Electron capture from Li²⁺ (n = 2) into Al¹²⁺ (n = 7)

An electron in ℝ³ has H = −½Δ − 13/r_A − 3/r_B in atomic units, with A and B fixed R apart. In ξ = (r_A+r_B)/R and η = (r_B−r_A)/R, the level 8kσ of AlLi¹⁵⁺ has axial angular momentum m = 0, no node in ξ and 7 nodes in η, and 9lσ has one more in η (the names are those of the united atom). How close do their energies E come for 12 ≤ R ≤ 20?

Bounds are rounded outwards (lower ones down, upper ones up). Percentages and the tables' bounds on the gap come from the printed numbers.

A's n = 7 parabolic state with n₁ = 0, n₂ = 6 has E ≈ −169/98 − 3/R − 189/(13R²) − 73.07/R³, and B's n = 2 state with n₂ = 1 has E ≈ −9/8 − 13/R − 13/R² − 26/(3R³). To order 1/R these uncertified curves meet at 10/(235/392) = 16.7, and with all their terms at 16.1. Their combinations have 6 + 1 = 7 or 8 nodes in η.

With E = −2p²/R², 2r_Ar_B(H−E) is the sum of X = −∂(ξ²−1)∂ + p²(ξ²−1) − 16Rξ on ξ > 1 and Y = −∂(1−η²)∂ + p²(1−η²) − 10Rη on |η| < 1. Both levels use X's lowest eigenvalue α, with Y's eighth or ninth β. Those never coincide, so 8kσ and 9lσ can't cross. As α + β grows with p and vanishes at a level, the level is above a trial energy exactly when α + β > 0 there. On Laguerre and Legendre series, X and Y are diagonal plus a sum of squares. Dropping the squares beyond a cut gives exact floors under α and β, and zeroing the coefficients beyond it gives ceilings.
At R = 15.91 and p = 15.91, 8kσ has α ≤ −230.69 and β ≤ 230.67, so α + β ≤ −0.02, and 9lσ has α ≥ −230.70 and β ≥ 230.74, so α + β ≥ 0.04. In Y, 253.1(1−η²) − 159.1η crests at η = −0.31 with the value 278.1, 47.4 above 8kσ's β ≈ 230.7, so the electron has to tunnel from B to A.

At 15.91, cuts at N Laguerre and L Legendre terms give:
N | L | 8kσ | 9lσ | apart by at least | time
2 | 16 | [−5.33, −1.99] | [−3.49, −1.75] | overlap | 20 ms
2 | 18 | [−3.11, −1.99] | [−2.68, −1.87] | overlap | 20 ms
2 | 20 | [−2.11, −1.99] | [−2.04, −1.96] | overlap | 20 ms
3 | 23 | [−2.0073, −2.0000] | [−1.9999, −1.9978] | 0.0001 | 20 ms
3 | 26 | [−2.00070, −2.00051] | [−1.99930, −1.99911] | 0.00121 | 20 ms
4 | 29 | [−2.00054, −2.00053] | [−1.99914, −1.99913] | 0.00139 | 20 ms

From 12 to 20 the two trade places. The last column has each one's probability (uncertified) of being on B's side of the crest in Y's potential.
R | 8kσ | 9lσ | gap ≤ | on B
12 | [−2.33, −2.32] | [−2.17, −2.16] | 0.17 | 0.96, 0.07
15.8 | [−2.0066, −2.0065] | [−2.0027, −2.0026] | 0.0040 | 0.96, 0.04
15.87 | [−2.0025, −2.0024] | [−2.0007, −2.0006] | 0.0019 | 0.82, 0.18
15.91 | [−2.000532, −2.000531] | [−1.999133, −1.999132] | 0.00140 | 0.45, 0.55
15.95 | [−1.9992, −1.9991] | [−1.9972, −1.9971] | 0.0021 | 0.13, 0.87
16 | [−1.9977, −1.9976] | [−1.9944, −1.9943] | 0.0034 | 0.04, 0.96
20 | [−1.93, −1.92] | [−1.82, −1.81] | 0.12 | <0.01, >0.99

A table says nothing between its rows, but the product RE falls as R grows, by the virial theorem. So on a stretch [x, y] the gap is at least (y × 9lσ's floor at y − x × 8kσ's ceiling at x)/y. For instance,
on [19, 20], (19×1.93 − 20×1.82)/20 ≥ 0.0135;
on [18.18, 19], (18.18×1.951 − 19×1.849)/19 ≥ 0.0177;
on [17.58, 18.18], (17.58×1.962 − 18.18×1.884)/18.18 ≥ 0.0132;
on [15.9151, 15.9211], (15.9151×2.00032 − 15.9211×1.99863)/15.9211 ≥ 0.000936;
on [15.9094, 15.9151], (15.9094×2.00055 − 15.9151×1.99891)/15.9151 ≥ 0.000923;
on [15.9037, 15.9094], (15.9037×2.0008 − 15.9094×1.99916)/15.9094 ≥ 0.000923;
on [12.88, 13.74], (12.88×2.229 − 13.74×2.072)/13.74 ≥ 0.0174;
on [12, 12.88], (12×2.32 − 12.88×2.12)/12.88 ≥ 0.0414.
43 stretches prove a gap of at least 0.000800, 78 stretches (2.7 s) prove 0.00130, and 150 stretches (4.3 s) prove 0.00138. So the least gap is in [0.00138, 0.00140], which fixes it to 1.4%; its top end is 0.12% of Li²⁺'s n = 2 binding energy.

The slopes of the two series differ by 10/R² − 3.08/R³ − 193/R⁴ = 0.0358 at R = 15.9. With that, Landau–Zener theory (no bound) gives even odds of capture in one passage at the radial speed π(0.00140)²/(2 ln 2 × 0.0358) = 0.00012.